The ⁴Q terms of i⁵ with Coulomb repulsion on a sphere: a test of Hund's first rule by pair counting

Five electrons occupy the 26 states of one l = 6 shell, without spin–orbit coupling. With n_λ the number of pairs of orbital angular momentum λ,
H = 100 n₀ + 28 n₁ + 29 n₂ + 6 n₃ + 8 n₄ − 6 n₅ − 2 n₆ − 12 n₇ − 6 n₈ − 14 n₉ − 4 n₁₀ − 11 n₁₁ + 22 n₁₂,
scaled and rounded from Coulomb repulsion on a sphere's surface, less its monopole part. Bound E, the lowest of the 25 ⁴Q terms, and compare it with the term that Hund's rules pick.

Bounds are rounded outwards (lower ones down, upper ones up), the certificate's collected terms down, and the distance to Hund's term up. Gaps and percentages come from the printed numbers.

Hund's term ⁶Z occurs once and contains the determinant with m = 6, 5, 4, 3, 2 up. That has n₅ ≈ 0.443, n₇ ≈ 1.36, n₉ = 49/17 and n₁₁ ≈ 5.31, so, from the unrounded numbers, E(⁶Z) ≈ −117.79.

Minimizing ⟨H⟩ over mean n_λ ≥ 0, under conditions that every state obeys, bounds E from below. Of the 10 pairs, spin 3/2 makes Y = n₁ + n₃ + n₅ + n₇ + n₉ + n₁₁ = S(S + 1)/2 + 3·5·3/8 = 15/2 triplets. L = 12 fixes X = 2 n₁ + 6 n₂ + 12 n₃ + 20 n₄ + 30 n₅ + 42 n₆ + 56 n₇ + 72 n₈ + 90 n₉ + 110 n₁₀ + 132 n₁₁ + 156 n₁₂ at 156 + 5·3·42 = 786. So E ≥ −116.0, at n₇ = 69/34, n₈ = 5/2 and n₉ = 93/17. The squares of the charge and spin multipoles of rank k ≤ 12 can't be negative: G_k = 5 + 2 Σ R_k n_λ ≥ 0 and G′_k = 15 + 2 (Σ_(λ odd) − 3 Σ_(λ even)) R_k n_λ ≥ 0, with the 6j symbol R_k = 13(−1)^λ{6 6 λ; 6 6 k}. With v particles unpaired (the seniority), the quasi-spin Casimir gives n₀ = (5 − v)(23 − v)/52. The levels divide into 1 with v = 3 and 24 with v = 5, so n₀ ≤ 10/13.

Each step imposes the violated condition that raises the bound most. Bounds come from the unrounded minima.
1. G₂ = 5 + (770 n₀ + 715 n₁ + 609 n₂ + 460 n₃ + 280 n₄ + 85 n₅ − 105 n₆ − 266 n₇ − 370 n₈ − 385 n₉ − 275 n₁₀ + 484 n₁₂)/385 is −4.28 there. Imposing G₂ ≥ 0 gives E ≥ −98.5, at n₆ ≈ 0.930, n₇ ≈ 4.69, n₈ ≈ 1.57 and n₁₁ ≈ 2.81.
2. G₅ = 5 − (5236 n₀ + 3366 n₁ + 578 n₂ − 1700 n₃ − 2320 n₄ − 1107 n₅ + 903 n₆ + 1974 n₇ + 930 n₈ − 1375 n₉ − 1749 n₁₀ + 1936 n₁₁ − 484 n₁₂)/2618 is −1.49 there. Imposing G₅ ≥ 0 gives E ≥ −98.1, at n₆ ≈ 1.68, n₇ ≈ 3.75, n₈ ≈ 0.822, n₉ ≈ 1.16 and n₁₁ ≈ 2.59.
Now all 24 hold. For a certificate, subtract the conditions with rounded multipliers, collect terms, and give all 10 pairs the lowest coefficient:
H ≥ H − 4.57 G₂ − 0.296 G₅ + 7.57 (Y − 15/2) + 0.0284 (X − 786)
≥ −103.428 + 91.452 n₀ + 27.520 n₁ + 22.006 n₂ + 8.258 n₃ + 4.982 n₄ + 1.287 n₅ + 0.541 n₆ + 0.541 n₇ + 0.541 n₈ + 0.540 n₉ + 2.190 n₁₀ + 0.537 n₁₁ + 20.630 n₁₂
≥ −103.428 + 10·0.537 ≥ −98.1.

The best ⁴Q vector in 148 determinants, with n_λ ≈ 5×10⁻⁵, 0.01, 0.02, 0.32, 0.33, 1.02, 0.87, 1.71, 0.92, 1.91, 0.36, 2.53, 0.01, gives E ≤ −84.2. Its excess of 13.9 over −98.1 comes from the certificate's terms (multiplier times value in the unrounded state), led by 4.57·1.44 for G₂ (47%), 7.721·0.321 for n₃ (18%), 4.445·0.328 for n₄ (10%), 0.296·3.37 for G₅ (7%) and 0.75·1.02 for n₅ (6%). The linear program (5 ms) leaves a gap of 41% of 33.6, that vector's distance to ⁶Z. For O cubic in the fermion operators, O†O + OO† ≥ 0 has no three-body part. These T1 and T2 conditions (0.2 s) raise the bound to −93.8 (gap 29%).
So 23.9 ≤ E − E(⁶Z) ≤ 33.6, with the lower bound from the run with T1 and T2, whose own certificate isn't printed. The ⁴Q terms obey Hund's first rule, as the sum rules already show.

Lower and upper bounds on the lowest term of each of these types, measured from ⁶Z:
term | how many | linear program | + T1, T2 | at most
⁴L | 31 | 22.0 | 27.0 | 36.4
⁴M | 31 | 21.5 | 26.4 | 35.8
⁴N | 29 | 20.9 | 25.6 | 35.4
⁴O | 27 | 20.3 | 24.8 | 36.1
⁴Q | 25 | 19.6 | 23.9 | 33.6
⁴R | 22 | 18.9 | 22.9 | 32.4
⁴T | 19 | 18.1 | 21.9 | 32.7
⁴U | 16 | 17.2 | 20.8 | 29.7
⁴V | 13 | 16.3 | 19.7 | 26.9